Bounds from closed walks for the Hubbard model on a chain with hexagons and five sites per cell at n = 1

Spin-½ electrons move on an infinite one-dimensional lattice with sites A, B, C, D and E in each cell. Each cell's bonds, with the far end's cell offset in brackets, are of four types:
  α: A–B, with t = 1
  β: C–D, C–E, with t = 1
  γ: D–E(1), E–D(1), with t = 1
  δ: B–C, with t = 1.5
Coordination numbers are 1 for A, 2 for B, and 3 for C, D and E.

  H = −Σ_bonds t T_ij + Σ_sites U d_i,

with T_ij = Σ_σ (c†_iσ c_jσ + h.c.), n_i = n_i↑ + n_i↓ and d_i = n_i↑ n_i↓. Here U = 2. There is n = 1 electron per site, and e is the ground-state energy per site. What do closed walks prove about e and ⟨d⟩?

Bounds are rounded outwards (lower ones down, upper ones up). Gaps come from the printed bounds, as does the percentage after “at least”, which is rounded down.

The Langer–Mattis bound. The lattice is bipartite, so averaging over particle–hole conjugation makes every ⟨n_iσ⟩ = ½. Then b_iσ = (2n_i,−σ − 1)c_iσ has {b, b†} = 1 and ⟨{c, b†}⟩ = 0, so c and b obey Pauli's principle as two orbitals would. Since d = (c†b + b†c)/4 + n_σ/2, H is quadratic in them apart from U/4 per site, and a level ε of the hopping matrix gives the block [[ε, 0.25], [0.25, 0]] for each spin. Filling the negative levels gives
  e ≥ 0.5 − avg √(ε² + 0.25),
where avg is the mean over that matrix's spectrum. The Fermi sea in a staggered magnetic field ±Δ has ⟨d_i⟩ = ¼ − m_i², m_i being its staggered shift of ⟨n_i↑⟩. With |U|m² ≥ 2Δm − Δ²/|U|,
  e ≤ 0.5 + Δ²/2 − avg √(ε² + Δ²).

At wave number k the levels solve ε⁵ − (7.25 + 2 cos 2k)ε³ + (4 cos k)ε² + (8.5 + 6.5 cos 2k)ε − 4 cos k = 0. Let w count the walks of j steps to each site, weighted by the product of their t. Then Σw², averaged over the start, is M_2j = avg ε^2j.
  From A, by j:
    1: 1 on B. Σw² = 1.
    2: 1.5 on C; 1 on A. Σw² = 3.25.
    3: 3.25 on B; 1.5 on D, E. Σw² = 15.0625.
    4: 7.875 on C; 3.25 on A; 1.5 on D(−1), E(−1), D(1), E(1). Σw² = 81.578125.
    5: 15.0625 on B; 10.875 on D, E; 3 on C(−1), C(1); 1.5 on D(−2), E(−2), D(2), E(2). Σw² ≈ 490.41.
  From B, by j:
    1: 1.5 on C; 1 on A. Σw² = 3.25.
    2: 3.25 on B; 1.5 on D, E. Σw² = 15.0625.
    3: 7.875 on C; 3.25 on A; 1.5 on D(−1), E(−1), D(1), E(1). Σw² = 81.578125.
    4: 15.0625 on B; 10.875 on D, E; 3 on C(−1), C(1); 1.5 on D(−2), E(−2), D(2), E(2). Σw² ≈ 490.41.
  From C, by j:
    1: 1.5 on B; 1 on D, E. Σw² = 4.25.
    2: 4.25 on C; 1.5 on A; 1 on D(−1), E(−1), D(1), E(1). Σw² = 24.3125.
    3: 7.875 on B; 6.25 on D, E; 2 on C(−1), C(1); 1 on D(−2), E(−2), D(2), E(2). Σw² ≈ 152.14.
    4: 24.3125 on C; 9.25 on D(−1), E(−1), D(1), E(1); 7.875 on A; 3 on B(−1), B(1); 2 on C(−2), C(2); 1 on D(−3), E(−3), D(3), E(3). Σw² ≈ 1025.4.
  From D (and likewise E), by j:
    1: 1 on E(−1), C, E(1). Σw² = 3.
    2: 3 on D; 1.5 on B; 1 on D(−2), C(−1), E, C(1), D(2). Σw² = 16.25.
    3: 6.25 on C; 5 on E(−1), E(1); 2 on D(−1), D(1); 1.5 on B(−1), A, B(1); 1 on E(−3), C(−2), C(2), E(3). Σw² = 107.8125.
    4: 16.25 on D; 10.875 on B; 10.25 on E; 9.25 on C(−1), C(1); 7 on D(−2), D(2); 3 on E(−2), E(2); 1.5 on B(−2), A(−1), A(1), B(2); 1 on D(−4), C(−3), C(3), D(4). Σw² ≈ 787.52.
Carried on to j = 6, this gives M_2 = (1 + 3.25 + 4.25 + 2 × 3)/5 = 2.9, M_4 = (3.25 + 15.0625 + 24.3125 + 2 × 16.25)/5 = 15.025, M_6 = 92.88125, M_8 = 81213/128, M_10 ≈ 4629.5 and M_12 ≈ 35310. Numbers marked ≈ are rounded from exact fractions, which the later steps use.

In x = ε², the square root has negative even derivatives and positive odd ones. So Gauss's quadrature overestimates its mean, and Radau's, with an extra node at x = 0, underestimates it.
  One Gauss node, at M_2: e ≥ 0.5 − √(2.9 + 0.25) ≥ −1.2749.
  One Radau node, at M_4/M_2 = 601/116 with weight M_2²/M_4 = 1682/3005, and Δ = 0.6: 0.5 + 0.18 − (1323/3005) × 0.6 − (1682/3005)√(601/116 + 0.36) gives e ≤ −0.9017.
More nodes are zeros of the orthogonal polynomials P_(j+1) = εP_j − a_j P_(j−1), with a_j = 2.9, 1323/580, 3230/1421, ≈2.7384, ≈2.2493, ≈1.6900. An equation with ≈ has rounded coefficients, and the nodes solve the exact one. Each sum is of weight × square root, and its bound is certified from unrounded values.
  Gauss, to M_6: 196x² − 1461x + 1292 = 0 at 1.02538 and 6.42871; 0.65306 × 1.12933 + 0.34694 × 2.58432 ≈ 1.63412, so e ≥ −1.1342.
  Radau, to M_8, Δ = 0.47: 34884x² − 355553x + 724867 = 0 at 2.81760 and 7.37484; 0.30060 × 0.47000 + 0.49547 × 1.74313 + 0.20393 × 2.75604 ≈ 1.56699, so e ≤ −0.9565.
  Gauss, to M_10: x³ − 12.442x² + 37.546x − 14.827 ≈ 0 at 0.46342, 4.02061 and 7.95771; 0.46074 × 0.84464 + 0.40761 × 2.06655 + 0.13165 × 2.86491 ≈ 1.60867, so e ≥ −1.1087.
  Radau, to M_12, Δ = 0.4: x³ − 14.132x² + 54.772x − 49.945 ≈ 0 at 1.31868, 4.62646 and 8.18666; 0.21136 × 0.40000 + 0.34056 × 1.21601 + 0.34193 × 2.18780 + 0.10615 × 2.88906 ≈ 1.55342, so e ≤ −0.9734.
Walks of 16 steps give −1.1036 ≤ e ≤ −0.9779, and of 24 steps give −1.1011 ≤ e ≤ −0.9818, and of 32 steps give −1.1009 ≤ e ≤ −0.9828, in <0.1 s. By Radau's rule the lower formula is at most −1.1007.

Anderson's bound instead spreads one cell of H − μN over equivalent terms of an operator h on the sites A0 B0 C0 D0 E0 D1 (I) and D0 A1 B1 C1 E1 D2 (II), numbered from 1, and takes its lowest level over all particle numbers. Sites are named by position, so B1 is site B of cell 1. The best weights, at μ = 1, round to
  h on I = −0.07 T_12 − 0.33 T_34 − 0.33 T_35 − 0.46 T_23 + 0.18 d_1 + 0.2 d_2 + 1.19 d_3 + 0.03 d_4 + 0.05 d_5 − 0.01 d_6 − 0.09 n_1 − 0.1 n_2 − 0.59 n_3 − 0.02 n_4 − 0.02 n_5.
  h on II = −0.93 T_23 − 1.34 T_45 − 2(T_15 + T_56)/2 − 1.04 T_34 + 1.82 d_2 + 1.8 d_3 + 0.81 d_4 + 3.93 d_5 − 0.91 n_2 − 0.9 n_3 − 0.41 n_4 − 1.96 n_5.
With 0, 1, 2, … electrons the lowest levels are about 0.00, −1.03, −1.69, −1.81, −1.870, −1.881, −1.881, −1.891, −1.881, −1.82, −1.70, −1.04, 0.00 on I; 0.00, −3.32, −5.85, −7.49, −8.74, −8.921, −8.921, −8.921, −8.75, −7.49, −5.85, −3.32, 0.00 on II. The proved minima give e ≥ [−1.8912 − 8.9206 + 1 × 5]/5 ≥ −1.1624. A separate certificate, not shown, has less rounded coefficients, and its own minima over all particle numbers give −1.1602.
Below, U varies, and the best bounds' gap is relative to |upper bound|.
U | Langer–Mattis | cluster | upper bound | gap
0.5 | −1.3644 | −1.4557 | −1.3468 | 1.3%
1 | −1.2646 | −1.3491 | −1.2230 | 3.4%
2 | −1.1009 | −1.1602 | −0.9828 | 12%
4 | −0.8634 | −0.8662 | −0.6384 | 35%
8 | −0.5830 | −0.5223 | −0.3500 | 49%
The cluster is better at U = 8. At large U the two formulas tend to −5.8/|U| and −2.9/|U|.

At U = 2, a matrix-product state of bond dimension 100 improves the upper bound to −1.0326, so at least 42% of the gap between the two 32-step bounds lies on the upper side. Thus −1.1009 ≤ e ≤ −1.0326. The lower bound comes from walks of 32 steps, by a separate certificate that is not shown. Since e is concave in U with slope ⟨d⟩, the chord to U = 8 gives ⟨d⟩ ≥ (−0.5223 + 1.0326)/6 ≥ 0.085, and that to U = 0.5 gives ⟨d⟩ ≤ (−1.0326 + 1.3644)/1.5 ≤ 0.222. Uncertified, the lower formula's slope is 0.145, and the best trial state has 0.181.